Density-matrix conditions for a seven-site cluster with 17 bonds in the attractive Hubbard model

The seven sites have one orbital each, and the 17 bonds are 1–2–…–7, 1–3, 1–4, 1–6, 1–7, 2–6, 2–7, 3–6, 3–7, 4–6, 4–7 and 5–7. The Hamiltonian is H = −t Σ hᵢⱼ + U Σ nᵢ↑nᵢ↓, where hᵢⱼ = Σσ (c†ᵢσ cⱼσ + h.c.) hops along a bond. Here t = 1 and U = −2, so energies are in units of t.

We bound E₀, the lowest energy of this finite lattice model with eight electrons and any spin, by minimizing ⟨H⟩ under conditions that every two-electron density matrix obeys. The dual solutions are verified in interval arithmetic.

Bounds are rounded outwards (lower ones down, upper ones up, after a tiny safety margin that can shift even round values). Gaps, gains and their percentages come from the printed numbers.

The one-electron levels are −5.016, −0.801, 0.328, 1 (twice), 1.677 and 1.812, so eight free electrons leave an open shell, with two in the two orbitals at 1. The best determinant found gives E₀ ≤ −14.4378 and a Lanczos vector of spin 0 over 1225 determinants gives E₀ ≤ −14.7019, a correlation energy of 0.2641.

Averaged over spin rotations and the four permutations of the sites that preserve H, the one- and two-electron density matrices have 287 distinct entries, which fix ⟨H⟩ and are tied by ⟨Σnᵢ⟩ = 8 and ⟨c†c(Σnᵢ − 8)⟩ = 0. Condition D asks for ⟨A†A⟩ ≥ 0 for every combination A of products cc, which gives blocks of 28 singlet and 21 triplet pairs. Alone, it lets all 28 electron pairs take the ground state of two electrons with the one-body terms divided by 7. That energy is at least −2.3347 for a singlet and −0.8310 for a triplet, so E₀ ≥ 28×(−2.3347) = −65.3716. This puts 4.93 electrons in one orbital.

Q does the same for c†c†, and G for c†c less a constant, with 49 charge and 49 spin operators. T1 and T2 ask for ⟨A†A + AA†⟩ ≥ 0 with A made of ccc or of c†cc, in which three-electron terms cancel; T2 has 343 spin-½ and 147 spin-3/2 operators. Symmetry splits the blocks further.

conditions | largest block | seconds | E₀ ≥ | gap/correlation energy
DQ | 17 | 0.1 | −34.914 | 7653%
DG | 27 | 0.2 | −14.833 | 50%
DQG | 27 | 0.2 | −14.7624 | 23%
DQG + T1 | 50 | 0.4 | −14.7481 | 17%
DQG + T2 terms within a bond | 53 | 0.3 | −14.7569 | 21%
DQG + T2 terms on any two sites | 71 | 0.4 | −14.7455 | 17%
DQG + T1 + T2 | 155 | 2.6 | −14.7107 | 3.3%

The optima found violate the missing conditions by these lowest eigenvalues, for A with a unit vector of coefficients over distinct products of spin orbitals.

optimum | Q (singlet, triplet) | G (charge, spin) | T1 (spin ½, 3/2) | T2 (spin ½, 3/2)
D | −1.9, −1.9 | −5.8, −15 | −2.3, −2.2 | −15, −15
DQ | imposed | −2.0, −2.0 | −0.50, −0.50 | −2.0, −2.0
DG | −0.048, −0.014 | imposed | −0.026, −0.011 | −0.056, −0.028
DQG | imposed | imposed | −0.017, −0.0021 | −0.026, −0.019
DQG + T1 | imposed | imposed | imposed | −0.011, −0.0096

A most violated T2 operator at the DQG optimum has 2%, 44% and 54% of its weight on one, two and three sites. Of the 0.0517 that T1 and T2 gain together, T1 alone brings 28% and T2 within bonds 11%. Taking one block out of DQG lowers its unrounded bound by 19.512 for G's spin block, 0.036 for Q's singlets, 0.023 for G's charge block, 0.018 for D's singlets and 0.004 for Q's triplets, and by under 0.001 for D's triplets. Some of the uncertified optimal moments compare with the symmetry-averaged trial state's as follows.

moment | DQ | DQG | all five | trial state
⟨n₁⟩ | 1.137 | 1.539 | 1.605 | 1.628
⟨n₂⟩ | 1.135 | 1.380 | 1.419 | 1.428
⟨n₄⟩ | 1.139 | 1.044 | 1.038 | 1.031
⟨n₅⟩ | 1.154 | 1.377 | 1.397 | 1.399
⟨n₆⟩ | 1.149 | 0.561 | 0.468 | 0.443
⟨n₁↑n₁↓⟩ | 2.209 | 0.681 | 0.714 | 0.725
⟨n₂↑n₂↓⟩ | 2.235 | 0.558 | 0.572 | 0.576
⟨n₄↑n₄↓⟩ | 2.210 | 0.362 | 0.352 | 0.347
⟨n₅↑n₅↓⟩ | 2.230 | 0.544 | 0.542 | 0.541
⟨n₆↑n₆↓⟩ | 2.173 | 0.154 | 0.098 | 0.084
⟨h₁₂⟩ | 0.260 | 0.336 | 0.313 | 0.307
⟨h₁₃⟩ | 0.274 | −0.299 | −0.394 | −0.427
⟨h₁₄⟩ | 0.179 | 0.754 | 0.744 | 0.744
⟨h₁₆⟩ | 0.251 | 0.347 | 0.358 | 0.359
⟨h₂₆⟩ | 0.199 | 0.744 | 0.741 | 0.740
⟨S₁·S₂⟩ | −0.026 | −0.016 | −0.016 | −0.015
⟨S₁·S₃⟩ | −0.030 | −0.010 | −0.009 | −0.009
⟨S₁·S₄⟩ | −0.015 | −0.044 | −0.044 | −0.045
⟨S₁·S₆⟩ | −0.027 | −0.015 | −0.015 | −0.015
natural occupation 3 | 1.000 | 1.872 | 1.897 | 1.905
natural occupation 4 | 1.000 | 1.689 | 1.802 | 1.841
natural occupation 5 | 1.000 | 0.262 | 0.164 | 0.161
natural occupation 6 | 1.000 | 0.150 | 0.112 | 0.072

As the electron number N varies, the first three rungs give these lower bounds.

N | best determinant | trial spin | E₀ ≤ | DQ | DG | DQG | last gap/correlation energy
4 | −13.039 | 0 | −13.221 | −16.773 | −13.246 | −13.241 | 11%
5 | −13.321 | 1/2 | −13.488 | −23.176 | −13.745 | −13.690 | 121%
6 | −14.164 | 0 | −14.423 | −31.640 | −14.500 | −14.467 | 17%
7 | −13.779 | 1/2 | −14.048 | −42.001 | −14.597 | −14.539 | 183%
8 | −14.4378 | 0 | −14.7019 | −34.914 | −14.833 | −14.7624 | 23%
9 | −13.957 | 1/2 | −14.188 | −27.246 | −14.906 | −14.801 | 265%
10 | −14.357 | 0 | −14.795 | −21.105 | −14.960 | −14.834 | 8.9%